An exciton in a square quantum well in a magnetic field

An electron and a hole with m_h/m_e = 3 lie between hard walls at z = 0 and 1. With p their relative momentum in the plane and r their distance, H = ½(p + A)² − 0.375∂²/∂z_e² − 0.125∂²/∂z_h² − 1/r, and A = 2.5(−y, x), in effective atomic units. In the continuum, enclose E, the lowest level with L_z = 0 that is even about the midplane, measured from ½π² + 2.5.

Bounds are rounded outwards (lower ones down, upper ones up), with the costs Δ rounded down, and θ and the lowest K up. Percentages come from the printed bounds, and the one after “at most” is rounded up.

With ρ the distance in the plane, 1/r ≤ 1/ρ, and dropping the diamagnetic term gives the two-dimensional level n = 1/2, E ≥ −2 − 2.5, the last term being B(L_z − 1)/2.

Subband n is sin(nπz). The next six pairs of electron and hole subbands of even parity, (1, 3), (2, 2), (1, 5), (2, 4), (3, 1) and (3, 3), cost 2, 3, 6, 6, 6 and 8 times ½π² more than the lowest, or at least Δ = 9.86, 14.8, 29.6, 29.6, 29.6 and 39.4. Hydrogen's ground state and the diamagnetic inequality give ⟨1/r⟩ ≤ √(2⟨K⟩) for the whole kinetic energy K. The ratio of that bound to K's excess over the threshold falls as K grows. So in the higher subbands it is greatest at their lowest K, about 17.4, where it's √34.8/9.86 ≤ θ = 0.6. So 0.4Δ is left after the attraction. Let V(ρ) be the elements of 1/r from the lowest subband, with V₁ the diagonal one. Keeping that subband alone, the planar well of depth V₁ bounds E from above. Completing a square with each higher subband's remaining cost gives the deeper well W = V₁ + ΣV²/(0.4Δ), which bounds it from below. The table shows three of the V. Its W sums five, unrounded, and charges the rest of the variance to the sixth Δ.
ρ | 1/ρ | V₁ | V to (1, 3) | V to (2, 2) | V to (1, 5) | variance of 1/r | W | 0.83/ρ − 0.26 + 3.125ρ²
0.04 | 25.0 | 8.02 | −1.7 | 3.2 | −0.034 | 41 | 12.3 | 20.5
0.06 | 16.7 | 6.84 | −1.3 | 2.5 | −0.034 | 20 | 9.09 | 13.6
0.08 | 12.5 | 6.02 | −1.0 | 2.0 | −0.033 | 11 | 7.37 | 10.1
0.1 | 10.0 | 5.41 | −0.87 | 1.6 | −0.032 | 6.7 | 6.27 | 8.07
0.2 | 5.00 | 3.63 | −0.40 | 0.73 | −0.025 | 1.1 | 3.79 | 4.02
0.3 | 3.33 | 2.73 | −0.22 | 0.39 | −0.018 | 0.28 | 2.78 | 2.79
0.4 | 2.50 | 2.19 | −0.13 | 0.23 | −0.013 | 0.092 | 2.20 | 2.32
0.6 | 1.67 | 1.55 | −0.055 | 0.096 | −0.0071 | 0.016 | 1.55 | 2.25
0.8 | 1.25 | 1.20 | −0.028 | 0.048 | −0.0040 | 0.0039 | 1.20 | 2.78
1 | 1.00 | 0.971 | −0.015 | 0.027 | −0.0024 | 0.0012 | 0.971 | 3.70
The last column is proved to exceed W, so E ≥ −2.5 + 0.26 − 0.83²/(2·0.5²) ≥ −3.62. The mean squared separation along z is 1·(1/6 − 1/π²) ≈ 0.0653, so far out V₁ ≈ 1/ρ − 0.0327/ρ³.

Fine staircases put V₁'s level between −2.270 and −2.257, so E ≤ −2.257. All the V² add up to the variance of 1/r in the lowest subband, so W's sum can stop after a few terms, with the remainder charged to the next Δ:
terms | next Δ | lower | gap/binding | seconds
0 | 9.86 | −2.864 | 27% | 0.5
1 | 14.8 | −2.651 | 17% | 0.6
2 | 29.6 | −2.515 | 11% | 0.5
3 | 29.6 | −2.515 | 11% | 0.5
5 | 39.4 | −2.488 | 10% | 0.6
So one subband misses at most 11% of the binding energy, which is taken at the upper bound. The staircases' own error is 5.6% of the last gap.

The one-subband state has ⟨ρ⟩ ≈ 0.469 and ⟨V₁⟩ ≈ 2.44, and ⟨V²⟩/Δ is 0.14/9.86 ≈ 0.014 for (1, 3), 0.49/14.8 ≈ 0.033 for (2, 2), 2.7e-4/29.6 ≈ 9.1e-6 for (1, 5), 0.052/29.6 ≈ 0.0018 for (2, 4) and 0.14/29.6 ≈ 0.0047 for (3, 1) (uncertified).

Scaling the width, with each E measured from its own subband:
width | θ | lower | upper | gap/binding
0.3 | 0.17 | −3.0003 | −2.9811 | 0.64%
0.6 | 0.35 | −2.6592 | −2.5946 | 2.5%
0.8 | 0.47 | −2.531 | −2.409 | 5.1%
1 | 0.6 | −2.488 | −2.257 | 10%
1.2 | 0.74 | −2.630 | −2.129 | 24%